Order of two Bloch levels at Y in an orthorhombic lattice with space group Pmn2₁

A particle in the infinite continuum has H = −∇² + V, with

V = −0.1 C₁ + 0.1 C₂ + 0.1 C₃ + 0.2 C₄
C₁ = cos x cos z
C₂ = cos y
C₃ = sin y sin z
C₄ = cos x sin y

The coordinates are the phases bᵢ·r of the cell's reciprocal basis, so ∇² = ∂x² + 1.5∂y² + 0.5∂z², with energies in units of ħ²b₁²/2m. Reciprocal vectors G = (h, j, l) have integer entries, and |G|² = h² + 1.5j² + 0.5l².

At Bloch vector k = (0, 1/2, 0), sector A is even under (x, y, z) → (−x, y, z), and odd under (−x + π, −y, z + π). Sector B is even under (−x, y, z) and (−x + π, −y, z + π). Bound their lowest levels, E_A and E_B, and Δ = E_B − E_A.

Bounds are rounded outwards (lower ones down, upper ones up). Percentages and bounds on Δ come from the printed numbers.

Term by term V ≥ −(0.1×1 + 0.1×1 + 0.1×1 + 0.2×1) = −0.5, and subdividing the cell proves V ≥ v = −0.36.

Sector A has symmetrized waves of kinetic energy 0.375, 0.875, 0.875, …, of which 13 are needed.

function | kinetic energy t | mean square
f₁ = sin(y/2) | 0.375 | 1/2
f₂ = cos(y/2) cos z | 0.875 | 1/4
f₃ = cos(y/2) sin z | 0.875 | 1/4
f₄ = cos x cos(y/2) | 1.375 | 1/4
f₅ = cos x sin(y/2) sin z | 1.875 | 1/8
f₆ = cos x sin(y/2) cos z | 1.875 | 1/8
f₇ = sin(3y/2) | 3.375 | 1/2
f₈ = cos(3y/2) sin z | 3.875 | 1/4
f₉ = cos 2x sin(y/2) | 4.375 | 1/4
f₁₀ = cos x cos(3y/2) | 4.375 | 1/4
f₁₁ = cos 2x cos(y/2) cos z | 4.875 | 1/8
f₁₂ = cos x sin(3y/2) sin z | 4.875 | 1/8
f₁₃ = cos 2x sin(3y/2) | 7.375 | 1/4

C₁f₁ = f₆
C₂f₁ = −(1/2) f₁ + (1/2) f₇
C₃f₁ = (1/2) f₃ − (1/2) f₈
C₄f₁ = (1/2) f₄ − (1/2) f₁₀
Vf₁ = −0.05 f₁ + 0.05 f₃ + 0.1 f₄ − 0.1 f₆ + 0.05 f₇ − 0.05 f₈ − 0.1 f₁₀
C₁f₄ = (1/2) f₂ + (1/2) f₁₁
C₂f₄ = (1/2) f₄ + (1/2) f₁₀
C₃f₄ = (1/2) f₅ + (1/2) f₁₂
C₄f₄ = (1/4) f₁ + (1/4) f₇ + (1/4) f₉ + (1/4) f₁₃
Vf₄ = 0.05 f₁ − 0.05 f₂ + 0.05 f₄ + 0.05 f₅ + 0.05 f₇ + 0.05 f₉ + 0.05 f₁₀ − 0.05 f₁₁ + 0.05 f₁₂ + 0.05 f₁₃

So f₁ has energy θ = 0.375 − 0.05 = 0.325, and squared couplings (after normalization) w₃ = 0.05²/2 = 0.00125, w₄ = 0.1²/2 = 0.005, w₆ = 0.1²/4 = 0.0025, w₇ = 0.05² = 0.0025, w₈ = 0.05²/2 = 0.00125 and w₁₀ = 0.1²/2 = 0.005. Orthogonal to f₁ and f₄, H ≥ t + v ≥ 0.875 − 0.36 = 0.515. So E = 0.3096 is a lower bound if the Schur complement of H − E on f₁ and f₄ is nonnegative. Each other function lowers that by at most the product of its couplings over t + v − E, which leaves 1/2 × [[a, b], [b, c]], with
a = 0.0154 − 0.00125/0.2054 − 0.0025/1.2054 − 0.0025/2.7054 − 0.00125/3.2054 − 0.005/3.7054 ≥ 0.00457
c = 0.5577 − 0.00125/0.2054 − 0.000625/1.2054 − 0.0025/2.7054 − 0.0025/3.7054 − 0.00125/4.2054 − 0.00125/6.7054 ≥ 0.54901
|b| = |0.05 − 0.0025/2.7054 + 0.0025/3.7054| ≤ 0.04976
As a > 0 and ac ≥ b², E_A ≥ 0.3096. From above, f₁ + u f₄ has energy (0.325 + 0.1 u + 0.7125 u²)/(1 + 0.5 u²), and u = −0.091 gives E_A ≤ 0.3205.

Sector B starts at t = 0.375, 0.875, 0.875, …, of which 13 are needed.

function | t | mean square
g₁ = cos(y/2) | 0.375 | 1/2
g₂ = sin(y/2) sin z | 0.875 | 1/4
g₃ = sin(y/2) cos z | 0.875 | 1/4
g₄ = cos x sin(y/2) | 1.375 | 1/4
g₅ = cos x cos(y/2) cos z | 1.875 | 1/8
g₆ = cos x cos(y/2) sin z | 1.875 | 1/8
g₇ = cos(3y/2) | 3.375 | 1/2
g₈ = sin(3y/2) sin z | 3.875 | 1/4
g₉ = cos 2x cos(y/2) | 4.375 | 1/4
g₁₀ = cos x sin(3y/2) | 4.375 | 1/4
g₁₁ = cos 2x sin(y/2) cos z | 4.875 | 1/8
g₁₂ = cos x cos(3y/2) sin z | 4.875 | 1/8
g₁₃ = cos 2x cos(3y/2) | 7.375 | 1/4

C₁g₁ = g₅
C₂g₁ = (1/2) g₁ + (1/2) g₇
C₃g₁ = (1/2) g₂ + (1/2) g₈
C₄g₁ = (1/2) g₄ + (1/2) g₁₀
Vg₁ = 0.05 g₁ + 0.05 g₂ + 0.1 g₄ − 0.1 g₅ + 0.05 g₇ + 0.05 g₈ + 0.1 g₁₀
C₁g₄ = (1/2) g₃ + (1/2) g₁₁
C₂g₄ = −(1/2) g₄ + (1/2) g₁₀
C₃g₄ = (1/2) g₆ − (1/2) g₁₂
C₄g₄ = (1/4) g₁ − (1/4) g₇ + (1/4) g₉ − (1/4) g₁₃
Vg₄ = 0.05 g₁ − 0.05 g₃ − 0.05 g₄ + 0.05 g₆ − 0.05 g₇ + 0.05 g₉ + 0.05 g₁₀ − 0.05 g₁₁ − 0.05 g₁₂ − 0.05 g₁₃

Here θ = 0.375 + 0.05 = 0.425, and w₂ = 0.05²/2 = 0.00125, w₄ = 0.1²/2 = 0.005, w₅ = 0.1²/4 = 0.0025, w₇ = 0.05² = 0.0025, w₈ = 0.05²/2 = 0.00125 and w₁₀ = 0.1²/2 = 0.005. Keeping g₁ and g₄, with E = 0.4031 below 0.875 − 0.36:
a = 0.0219 − 0.00125/0.1119 − 0.0025/1.1119 − 0.0025/2.6119 − 0.00125/3.1119 − 0.005/3.6119 ≥ 0.00573
c = 0.46095 − 0.00125/0.1119 − 0.000625/1.1119 − 0.0025/2.6119 − 0.0025/3.6119 − 0.00125/4.1119 − 0.00125/6.6119 ≥ 0.44707
|b| = |0.05 + 0.0025/2.6119 − 0.0025/3.6119| ≤ 0.05027
As a > 0 and ac ≥ b², E_B ≥ 0.4031. From above, g₁ + u g₄ has energy (0.425 + 0.1 u + 0.6625 u²)/(1 + 0.5 u²), and u = −0.11 gives E_B ≤ 0.4195.

So far 0.0826 ≤ Δ ≤ 0.1099, which already puts A lower. Now let P project on a sector's n functions of least kinetic energy, listed above or not. Ritz's upper bound ignores the rest. Schur's lower bound keeps the couplings to them, but lowers V to −0.36 among them. Aronszajn's lowers W = V + 0.36 ≥ 0 to WP(PWP)⁻¹PW, and also bounds the second level, which Temple's inequality needs.

sector | n | Ritz (upper) | Schur | Aronszajn | Temple | (upper − best lower)/splitting | time
A | 1 | 0.325 | 0.307 | 0.308 | 0.232 | 17% | 5 ms
A | 3 | 0.323 | 0.311 | 0.311 | 0.294 | 12% | 5 ms
A | 8 | 0.3167 | 0.3140 | 0.3140 | 0.3017 | 2.8% | 5 ms
A | 21 | 0.3143073 | 0.3143032 | 0.3143032 | 0.3142595 | 0.0042% | 7 ms
A | 50 | 0.31430408 | 0.31430343 | 0.31430344 | 0.31429311 | 0.00065% | 12 ms
B | 1 | 0.425 | 0.400 | 0.402 | 0.230 | 24% | 5 ms
B | 3 | 0.422 | 0.408 | 0.409 | 0.379 | 13% | 5 ms
B | 8 | 0.4147 | 0.4117 | 0.4118 | 0.3921 | 3.0% | 5 ms
B | 21 | 0.4120731 | 0.4120674 | 0.4120674 | 0.4119783 | 0.0058% | 7 ms
B | 50 | 0.41206843 | 0.41206766 | 0.41206767 | 0.41204976 | 0.00078% | 11 ms

Hence 0.09776359 ≤ Δ ≤ 0.09776499, and A is lower. Among all the levels at this k (uncertified), E_A is band 1 and E_B is band 2.

First-order perturbation theory gives Δ = 0.1. Second order gives 0.325 − 0.00125/0.5 − 0.005/1 − 0.0025/1.5 − 0.0025/3 − 0.00125/3.5 − 0.005/4 ≈ 0.31339 for A, which is provably too low, by about 0.93% of |Δ|. For B it gives 0.425 − 0.00125/0.5 − 0.005/1 − 0.0025/1.5 − 0.0025/3 − 0.00125/3.5 − 0.005/4 ≈ 0.41339, which is provably too high, by about 1.4% of |Δ|.

Against E_A ≈ 0.314303 (from a more precise calculation), at n = 8 the Ritz value, 0.316699, is 0.002396 too high and the Schur bound, 0.314048, is 0.000255 too low. The omitted part of the state has mean kinetic energy 4.0 and mean potential −0.01 (uncertified), where the bound assumes −0.36. Giving every omitted function the least of their kinetic energies, 3.375, makes the Schur bound 0.313405, which multiplies its error by 3.5. Using the floor −0.5 instead makes the Schur bound 0.313930, which multiplies its error by 1.5.